Density-matrix bounds for singlet thioformaldehyde (H₂CS) as the orbital space grows

The model geometry, chosen for the singlet, is planar C2v, with these bond lengths in Å: C–S 1.61; each C–H 1.10. Angle: H1–C–H2 115°. H(M) is the Coulomb Hamiltonian of 10 electrons in the 5 highest filled orbitals of restricted Hartree–Fock/cc-pVDZ and the first M − 5 of their MP2 natural virtual orbitals, with 7 inner orbitals (5 a₁, 1 b₁, 1 b₂) kept full. This finite model is defined by its integrals in double precision, and its lower bounds say nothing about the continuum.

Orbitals (C2v labels; main atomic weights; outer means beyond the valence shells):
1 (a₁): σ(C–S, C–H); S 3s 33%, H 1s 24%, C 2p 24%
2 (b₂): σ(C–H); C 2p 56%, H 1s 36%
3 (a₁): σ(C–S); S 3p 47%, C 2p 27%
4 (b₁): π(C–S); S 3p 60%, C 2p 39%
5 (b₂): S 3p
6 (b₁): π*(C–S); C 2p 57%, S 3p 40%
7 (a₁): σ*(C–S); S 3p 39%, C 2p 26%, non-valence 14%
8 (b₂): partly outer
9 (b₂): outer C p
10 (a₁): σ*(C–H); H 1s 41%, C 2s 24%, non-valence 26%
11 (a₂): outer S d

E(M) is its lowest singlet eigenvalue, in millihartree (mEh) from the Hartree–Fock determinant Φ, at −436.5289 hartree. How tight are the lower bounds at M = 6, 7, 8, 9, 10 and 11, and does a bound for one space hold in the next?

Energy bounds are rounded outwards (lower ones down, upper ones up), and the tabulated MP2, CCSD and CCSD(T) energies towards E. The gaps and percentages that follow come from the printed numbers, and are rounded up where marked ≤.

⟨H⟩ is linear in the one- and two-electron density matrices (the moments), so its minimum under conditions that every state obeys is a lower bound, here certified in interval arithmetic. The minimizing moments are called the optimum. With annihilators a, occupations n = a†a and their total N, ⟨B†B⟩ ≥ 0 for any linear combination B of monomials aa (D), a†a† (Q) or a†a (G). For aaa (T1) or a†aa (T2), the three-electron terms cancel in ⟨B†B + BB†⟩ ≥ 0. The moments are spin-invariant, and obey the sum rules ⟨X(N − 10)⟩ = ⟨XS_z⟩ = 0 for X = 1 or a†a.

The MP2 occupations of orbitals 6 to 11 are 0.055, 0.027, 0.019, 0.012, 0.012, 0.011. Full CI gives the trial states Ψ, which are numerically exact.
M | determinants | totally symmetric singlet functions | distinct moments | E ≤
6 | C(6,5)² = 36 | 9 | 120 | −28.2703
7 | C(7,5)² = 441 | 60 | 209 | −49.6293
8 | C(8,5)² = 3,136 | 326 | 337 | −65.690
9 | C(9,5)² = 15,876 | 1,408 | 534 | −80.946
10 | C(10,5)² = 63,504 | 5,068 | 806 | −99.837
11 | C(11,5)² = 213,444 | 15,472 | 1,069 | −115.014

Lower bounds, each with its gap over the correlation energy −E(M) and its seconds:
M | DQ | DQG | DQG+T1 | DQG+T1+T2
6 | −28.2704 (≤ 0.00036%, 0.02) | −28.2704 (≤ 0.00036%, 0.05) | −28.2704 (≤ 0.00036%, 0.08) | −28.2704 (≤ 0.00036%, 0.2)
7 | −149.8 (202%, 0.04) | −51.80 (4.4%, 0.08) | −51.148 (3.1%, 0.2) | −49.6716 (0.085%, 0.8)
8 | −324 (393%, 0.07) | −73.83 (12%, 0.1) | −70.48 (7.3%, 0.3) | −65.935 (0.37%, 1.5)
9 | −562 (594%, 0.1) | −94.26 (16%, 0.3) | −87.09 (7.6%, 0.7) | −81.287 (0.42%, 5.1)
10 | −929 (831%, 0.3) | −126.3 (27%, 0.4) | −110.78 (11%, 1.7) | −100.452 (0.62%, 12)
11 | −1153 (902%, 0.4) | −152.5 (33%, 0.7) | −131.62 (14%, 1.9) | −115.898 (0.77%, 22)
At M = 6 there are only two holes, for which Q is exact.

At M = 7 (moments are uncertified), the DQG optimum violates T1, for example on orbitals 3 [σ(C–S)], 4 [π(C–S)], 5 [S 3p], 6 [π*(C–S)] and 7 [σ*(C–S)]. Take B₁ = a₅↓a₅↑a₃↑, B₂ = a₇↑a₆↑a₄↓ and B₃ = a₇↓a₇↑a₃↑, with {B₁†, B₂} = 0 (braces are anticommutators).
rounded mean of | Ψ | DQG
{B₁†, B₁} = n₃↑n₅↑n₅↓ + (1−n₃↑)(1−n₅↑)(1−n₅↓) = 1 − n₃↑ − n₅↑ − n₅↓ + n₃↑n₅↑ + n₃↑n₅↓ + n₅↑n₅↓ | 0.9877 | 0.9876
{B₂†, B₂} = n₄↓n₆↑n₇↑ + (1−n₄↓)(1−n₆↑)(1−n₇↑) | 0.0054 | 0.0060
{B₃†, B₃} = n₃↑n₇↑n₇↓ + (1−n₃↑)(1−n₇↑)(1−n₇↓) | 0.0030 | 0.0017
{B₁†, B₃} = [n₃↑ + (1−n₃↑)]a†₅↑a†₅↓a₇↓a₇↑ = a†₅↑a†₅↓a₇↓a₇↑ | −0.0279 | −0.0343
{B₂†, B₃} = −[n₇↑ + (1−n₇↑)]a†₄↓a†₆↑a₇↓a₃↑ = −a†₄↓a†₆↑a₇↓a₃↑ | 0.0024 | 0.0035
For B = B₁ − 8B₂ + 17B₃, the last column gives ⟨B†B + BB†⟩ = 0.9876 + 64×0.0060 + 289×0.0017 − 34×0.0343 − 272×0.0035 = −0.2553, against 0.5989 in Ψ. Alone, this 3×3 block gives E ≥ −51.65, closing 6.9% of the gap.

At M = 7, the DQG optimum violates T2, for example on orbitals 3 [σ(C–S)], 4 [π(C–S)], 6 [π*(C–S)] and 7 [σ*(C–S)]. Take B₁ = a†₃↓a₆↓a₃↑ and B₂ = a†₄↑a₇↑a₃↑.
rounded mean of | Ψ | DQG
{B₁†, B₁} = n₃↑(1−n₃↓)n₆↓ + (1−n₃↑)n₃↓(1−n₆↓) = n₃↓ − n₃↑n₃↓ + n₃↑n₆↓ − n₃↓n₆↓ | 0.0054 | 0.0050
{B₂†, B₂} = n₃↑(1−n₄↑)n₇↑ + (1−n₃↑)n₄↑(1−n₇↑) | 0.0020 | 0.0011
{B₁†, B₂} = −[n₃↑ + (1−n₃↑)]a†₄↑a†₆↓a₇↑a₃↓ = −a†₄↑a†₆↓a₇↑a₃↓ | 0.0024 | 0.0035
In the last column the cross term's size exceeds the Cauchy–Schwarz limit √(0.0050×0.0011) = 0.0023. For B = B₁ − 2B₂, ⟨B†B + BB†⟩ = 0.0050 + 4×0.0011 − 4×0.0035 = −0.0046, against 0.0038 in Ψ. Alone, this 2×2 block gives E ≥ −51.72, closing 3.7% of the gap.

At M = 8, the DQG optimum violates T1, for example on orbitals 3 [σ(C–S)], 4 [π(C–S)], 7 [σ*(C–S)] and 8 [partly outer]. Take B₁ = a₈↓a₈↑a₇↑, B₂ = a₇↑a₄↓a₄↑ and B₃ = a₇↑a₃↓a₃↑.
rounded mean of | Ψ | DQG
{B₁†, B₁} = n₇↑n₈↑n₈↓ + (1−n₇↑)(1−n₈↑)(1−n₈↓) = 1 − n₇↑ − n₈↑ − n₈↓ + n₇↑n₈↑ + n₇↑n₈↓ + n₈↑n₈↓ | 0.9788 | 0.9841
{B₂†, B₂} = n₄↑n₄↓n₇↑ + (1−n₄↑)(1−n₄↓)(1−n₇↑) | 0.0345 | 0.0367
{B₃†, B₃} = n₃↑n₃↓n₇↑ + (1−n₃↑)(1−n₃↓)(1−n₇↑) | 0.0038 | 0.0016
{B₁†, B₂} = [n₇↑ + (1−n₇↑)]a†₈↑a†₈↓a₄↓a₄↑ = a†₈↑a†₈↓a₄↓a₄↑ | −0.0043 | 0.0051
{B₁†, B₃} = [n₇↑ + (1−n₇↑)]a†₈↑a†₈↓a₃↓a₃↑ = a†₈↑a†₈↓a₃↓a₃↑ | −0.0283 | −0.0436
{B₂†, B₃} = [n₇↑ + (1−n₇↑)]a†₄↑a†₄↓a₃↓a₃↑ = a†₄↑a†₄↓a₃↓a₃↑ | 0.0068 | 0.0091
For B = B₁ − 3B₂ + 13B₃, the last column gives ⟨B†B + BB†⟩ = 0.9841 + 9×0.0367 + 169×0.0016 − 6×0.0051 − 26×0.0436 − 78×0.0091 = −0.2892, against 0.6911 in Ψ. Alone, this 3×3 block gives E ≥ −73.59, closing 2.9% of the gap.

At M = 8, the DQG optimum violates T2, for example on orbitals 3 [σ(C–S)], 5 [S 3p], 7 [σ*(C–S)] and 8 [partly outer]. Take B₁ = a†₈↓a₈↑a₃↑ and B₂ = a†₇↓a₈↑a₅↑.
rounded mean of | Ψ | DQG
{B₁†, B₁} = n₃↑n₈↑(1−n₈↓) + (1−n₃↑)(1−n₈↑)n₈↓ = n₈↓ + n₃↑n₈↑ − n₃↑n₈↓ − n₈↑n₈↓ | 0.0035 | 0.0016
{B₂†, B₂} = n₅↑(1−n₇↓)n₈↑ + (1−n₅↑)n₇↓(1−n₈↑) | 0.0032 | −0.0002
{B₁†, B₂} = −[n₈↑ + (1−n₈↑)]a†₃↑a†₇↓a₈↓a₅↑ = −a†₃↑a†₇↓a₈↓a₅↑ | 0.0013 | 0.0027
The last column's −0.0002 for B₂ is already impossible, and the cross term makes it worse. For B = B₁ − B₂, ⟨B†B + BB†⟩ = 0.0016 − 0.0002 − 2×0.0027 = −0.0040, against 0.0041 in Ψ. Alone, this 2×2 block gives E ≥ −73.47, closing 4.4% of the gap.

The best bounds enclose the fall in E at each step. The last two columns name the first trial state that lies below the smaller space's lower bound.
step | at least | at most | undercuts DQG | undercuts DQ
6 → 7 | −28.2704 − (−49.6293) = 21.3589 | −28.2703 − (−49.6716) = 21.4013 | M = 7 | M = 7
7 → 8 | −49.6716 − (−65.690) = 16.0184 | −49.6293 − (−65.935) = 16.3057 | M = 8 | none here
8 → 9 | −65.935 − (−80.946) = 15.011 | −65.690 − (−81.287) = 15.597 | M = 9 | none here
9 → 10 | −81.287 − (−99.837) = 18.55 | −80.946 − (−100.452) = 19.506 | M = 10 | none here
10 → 11 | −100.452 − (−115.014) = 14.562 | −99.837 − (−115.898) = 16.061 | none here | none here
So a bound does not carry over: the best one for M = 6, 7, 8, 9 or 10 is provably false in the next space.

Floating-point approximations, and the side of E(M) on which the bounds put them:
M | MP2 | CCSD | CCSD(T)
6 | −16.2 above | −28.2703 undecided | −28.2703 undecided
7 | −38.0 above | −49.23 above | −49.430 above
8 | −54.9 above | −64.85 above | −65.39 above
9 | −70.5 above | −79.82 above | −80.49 above
10 | −85.6 above | −98.44 above | −99.29 above
11 | −98.7 above | −113.17 above | −114.36 above
With all 30 virtual orbitals, MP2 gives −217.5.